Kerr modes with pair hopping on a star with three arms

The a are boson annihilation operators, with no limit on the numbers n = a†a. Enclose the lowest eigenvalue E₀ of
  (a) H = 6a₁†a₁ − 4a₂†a₂ − 4a₃†a₃ − 4a₄†a₄ + 8a₁†²a₁² + 7a₂†²a₂² + 7a₃†²a₃² + 7a₄†²a₄² − (12a₁ + 12a₂ + 12a₃ + 12a₄ + 2a₂†²a₁² + 2a₃†²a₁² + 2a₄†²a₁² + h.c.)
  (b) H = −8a₂†a₂ − 8a₃†a₃ + 5a₁†²a₁² + 5a₂†²a₂² + 5a₃†²a₃² + 6a₄†²a₄² − (6a₁ + 12a₂ + 12a₃ + 2a₄ + a₂†²a₁² + a₃†²a₁² + a₄†²a₁² + h.c.)
  (c) H = −8a₁†a₁ + 6a₂†a₂ + 6a₃†a₃ + 6a₄†a₄ + 9a₁†²a₁² + 7a₂†²a₂² + 7a₃†²a₃² + 7a₄†²a₄² − (12a₁ + 6a₂ + 6a₃ + 6a₄ + 2a₂†²a₁² + 2a₃†²a₁² + 2a₄†²a₁² + h.c.)
  (d) H = 2a₁†a₁ + a₂†a₂ + a₃†a₃ + a₄†a₄ + 4a₁†²a₁² + 4a₂†²a₂² + 4a₃†²a₃² + 4a₄†²a₄² − (8a₁ + 8a₂ + 8a₃ + 8a₄ + a₂†²a₁² + a₃†²a₁² + a₄†²a₁² + h.c.)

Bounds are rounded outwards (lower ones down, upper ones up). Percentages come from the rounded numbers as printed.

(a) With |A|² = A†A, put each term that changes the n's into a square:
  2|a₁² − a₂²|² = 2a₁†²a₁² + 2a₂†²a₂² − (2a₂†²a₁² + h.c.)
  (1/6)|4a₁² − 3a₃²|² = (8/3)a₁†²a₁² + (3/2)a₃†²a₃² − (2a₃†²a₁² + h.c.)
  2|a₁² − a₄²|² = 2a₁†²a₁² + 2a₄†²a₄² − (2a₄†²a₁² + h.c.)
  |−4 + 3a₁|² = 16 + 9a₁†a₁ − (12a₁ + h.c.)
  2|−3 + 2a₂|² = 18 + 8a₂†a₂ − (12a₂ + h.c.)
  2|−3 + 2a₃|² = 18 + 8a₃†a₃ − (12a₃ + h.c.)
  2|−3 + 2a₄|² = 18 + 8a₄†a₄ − (12a₄ + h.c.)
Since a†²a² = n(n − 1), what is left is −70 and a function of each whole number n:
  (4/3)n₁(n₁ − 1) − 3n₁ ≥ −10/3, at n₁ = 2
  5n₂(n₂ − 1) − 12n₂ ≥ −14, at n₂ = 2
  (11/2)n₃(n₃ − 1) − 12n₃ ≥ −13, at n₃ = 2
  5n₄(n₄ − 1) − 12n₄ ≥ −14, at n₄ = 2
The squares are nonnegative, so adding all this gives E₀ ≥ −343/3 ≥ −114.3334.

For an upper bound, take coherent states with α = (1.2, 1.2, 1.2, 1.2), which replace each a and a† by its α. Then ⟨H⟩ = 6·1.44 − 4·1.44 − 4·1.44 − 4·1.44 + 8·2.0736 + 7·2.0736 + 7·2.0736 + 7·2.0736 − 24·1.2 − 24·1.2 − 24·1.2 − 24·1.2 − 4·2.0736 − 4·2.0736 − 4·2.0736 = −88.5888.

Hence −114.3334 ≤ E₀ ≤ −88.5888, a gap of 29% of the trial energy's depth below the vacuum (at 0).

(b) Take
  |a₁² − a₂²|² = a₁†²a₁² + a₂†²a₂² − (a₂†²a₁² + h.c.)
  (1/6)|3a₁² − 2a₃²|² = (3/2)a₁†²a₁² + (2/3)a₃†²a₃² − (a₃†²a₁² + h.c.)
  (1/4)|a₁² − 4a₄²|² = (1/4)a₁†²a₁² + 4a₄†²a₄² − (a₄†²a₁² + h.c.)
  (1/2)|−4 + 3a₁|² = 8 + (9/2)a₁†a₁ − (6a₁ + h.c.)
  2|−3 + 2a₂|² = 18 + 8a₂†a₂ − (12a₂ + h.c.)
  2|−3 + 2a₃|² = 18 + 8a₃†a₃ − (12a₃ + h.c.)
  2|−1 + a₄|² = 2 + 2a₄†a₄ − (2a₄ + h.c.)
What is left is −46 and
  (9/4)n₁(n₁ − 1) − (9/2)n₁ ≥ −9/2, at n₁ = 1
  4n₂(n₂ − 1) − 16n₂ ≥ −24, at n₂ = 2
  (13/3)n₃(n₃ − 1) − 16n₃ ≥ −70/3, at n₃ = 2
  2n₄(n₄ − 1) − 2n₄ ≥ −2, at n₄ = 1
So E₀ ≥ −599/6 ≥ −99.8334.

For an upper bound, take coherent states with α = (1.2, 1.4, 1.4, 0.6). Then ⟨H⟩ = −8·1.96 − 8·1.96 + 5·2.0736 + 5·3.8416 + 5·3.8416 + 6·0.1296 − 12·1.2 − 24·1.4 − 24·1.4 − 4·0.6 − 2·2.8224 − 2·2.8224 − 2·0.5184 = −78.1248.

Hence −99.8334 ≤ E₀ ≤ −78.1248, a gap of 28% of the trial energy's depth below the vacuum (at 0).

(c) Take
  (1/7)|2a₁² − 7a₂²|² = (4/7)a₁†²a₁² + 7a₂†²a₂² − (2a₂†²a₁² + h.c.)
  (1/7)|2a₁² − 7a₃²|² = (4/7)a₁†²a₁² + 7a₃†²a₃² − (2a₃†²a₁² + h.c.)
  (1/7)|2a₁² − 7a₄²|² = (4/7)a₁†²a₁² + 7a₄†²a₄² − (2a₄†²a₁² + h.c.)
  2|−3 + 2a₁|² = 18 + 8a₁†a₁ − (12a₁ + h.c.)
  6|−1 + a₂|² = 6 + 6a₂†a₂ − (6a₂ + h.c.)
  6|−1 + a₃|² = 6 + 6a₃†a₃ − (6a₃ + h.c.)
  6|−1 + a₄|² = 6 + 6a₄†a₄ − (6a₄ + h.c.)
What is left is −36 and
  (51/7)n₁(n₁ − 1) − 16n₁ ≥ −122/7, at n₁ = 2
  nothing on site 2
  nothing on site 3
  nothing on site 4
So E₀ ≥ −374/7 ≥ −53.4286.

For an upper bound, take coherent states with α = (1.2, 0.8, 0.8, 0.8). Then ⟨H⟩ = −8·1.44 + 6·0.64 + 6·0.64 + 6·0.64 + 9·2.0736 + 7·0.4096 + 7·0.4096 + 7·0.4096 − 24·1.2 − 12·0.8 − 12·0.8 − 12·0.8 − 4·0.9216 − 4·0.9216 − 4·0.9216 = −41.3952.

Hence −53.4286 ≤ E₀ ≤ −41.3952, a gap of 29% of the trial energy's depth below the vacuum (at 0).

(d) Take
  (1/12)|3a₁² − 4a₂²|² = (3/4)a₁†²a₁² + (4/3)a₂†²a₂² − (a₂†²a₁² + h.c.)
  (1/12)|3a₁² − 4a₃²|² = (3/4)a₁†²a₁² + (4/3)a₃†²a₃² − (a₃†²a₁² + h.c.)
  (1/12)|3a₁² − 4a₄²|² = (3/4)a₁†²a₁² + (4/3)a₄†²a₄² − (a₄†²a₁² + h.c.)
  (2/3)|−4 + 3a₁|² = 32/3 + 6a₁†a₁ − (8a₁ + h.c.)
  (2/5)|−5 + 4a₂|² = 10 + (32/5)a₂†a₂ − (8a₂ + h.c.)
  (2/5)|−5 + 4a₃|² = 10 + (32/5)a₃†a₃ − (8a₃ + h.c.)
  (2/5)|−5 + 4a₄|² = 10 + (32/5)a₄†a₄ − (8a₄ + h.c.)
What is left is −122/3 and
  (7/4)n₁(n₁ − 1) − 4n₁ ≥ −9/2, at n₁ = 2
  (8/3)n₂(n₂ − 1) − (27/5)n₂ ≥ −82/15, at n₂ = 2
  (8/3)n₃(n₃ − 1) − (27/5)n₃ ≥ −82/15, at n₃ = 2
  (8/3)n₄(n₄ − 1) − (27/5)n₄ ≥ −82/15, at n₄ = 2
So E₀ ≥ −1847/30 ≥ −61.5667.

For an upper bound, take coherent states with α = (1.2, 1, 1, 1). Then ⟨H⟩ = 2·1.44 + 1 + 1 + 1 + 4·2.0736 + 4 + 4 + 4 − 16·1.2 − 16 − 16 − 16 − 2·1.44 − 2·1.44 − 2·1.44 = −49.6656.

Hence −61.5667 ≤ E₀ ≤ −49.6656, a gap of 24% of the trial energy's depth below the vacuum (at 0).